A ring of 14 squares around 1/6 of a flux quantum

· A B · ·
C D E F ·
G ○ ○ H I
J K L M N

A flux f = 1/6 threads the hole ○, and the lettered unit squares are field-free, with Neumann walls. Bound the lowest eigenvalue λ₁ of the continuum magnetic Laplacian.

Bounds, including those on the difference between two levels, are rounded outwards (lower ones down, upper ones up). Gaps and that difference come from the printed bounds.

For an upper bound, let ψ have constant modulus, and let its phase change only across the strips from the hole to the outside: G, K and L of length 1; AD, BE and HI of length 2. They add like resistors, to Σ1/length = 9/2, so λ₁ ≤ (π/3)²/(14×9/2) ≤ 0.0175.

From below, split ψ into its means on the squares and a remainder, which costs at least π². That gives 1/λ₁ ≤ 1/a + 1/π², where a is the lowest level of the squares' graph Laplacian, with the phase π/3 on JK. Less 0.00819, that matrix has these Gaussian pivots:

square | neighbours | diagonal | pivot
A | B D | 1.99181 | 1.992
B | A E | 1.99181 | 1.490
C | D G | 1.99181 | 1.992
D | A C E | 2.99181 | 1.819
E | B D F | 2.99181 | 1.338
F | E H | 1.99181 | 1.244
G | C J | 1.99181 | 1.188
H | F I M | 2.99181 | 2.147
I | H N | 1.99181 | 1.526
J | G K | 1.99181 | 1.129
K | J L | 1.99181 | 1.106
L | K M | 1.99181 | 1.088
M | H L N | 2.99181 | 1.353
N | I M | 1.99181 | 0.00011

All 14 are positive, so a > 0.00819 and λ₁ ≥ 0.00818. On Crouzeix–Raviart triangles of diameter h:

h | edges | Liu's bound | linear Ritz | gap/Ritz | time
1 | 96 | 0.0091 | 0.0118 | 23% | 20 ms
1/2 | 360 | 0.0098 | 0.0109 | 10% | 30 ms
1/4 | 1392 | 0.01011 | 0.01054 | 4.1% | 70 ms
1/8 | 5472 | 0.01023 | 0.01041 | 1.7% | 0.3 s

Given Liu's bound on a higher level, Lehmann–Goerisch with quartic elements encloses two.

f | graph bound | given | λ₁ | λ₂ | strips' bound
1/12 | 0.00204 | λ₃ ≥ 0.419 | 0.002591 to 0.002592 | 0.2872 to 0.2874 | π²/2268 ≤ 0.00436
1/6 | 0.00818 | λ₃ ≥ 0.459 | 0.01031 to 0.01032 | 0.2484 to 0.2485 | π²/567 ≤ 0.0175
1/4 | 0.0181 | λ₃ ≥ 0.5 | 0.02300 to 0.02301 | 0.2075 to 0.2076 | π²/252 ≤ 0.0392
1/3 | 0.0318 | λ₃ ≥ 0.536 | 0.04019 to 0.04020 | 0.1689 to 0.1690 | 4π²/567 ≤ 0.0697
5/12 | 0.0481 | λ₃ ≥ 0.561 | 0.06027 to 0.06029 | 0.1357 to 0.1358 | 25π²/2268 ≤ 0.109
1/2 | 0.0595 | λ₃ ≥ 0.57 | 0.07341 to 0.07343 | 0.1181 to 0.1182 | π²/63 ≤ 0.157

At f = 1/2 they avoid crossing by 0.0446 to 0.0448, and the lower quartic state has these probabilities, in percent and uncertified:

   ·  9.7 10.8    ·    ·
 4.9  8.1 10.4 11.1    ·
 1.7    ○    ○  9.9 10.8
 0.1  0.6  3.7  8.0 10.2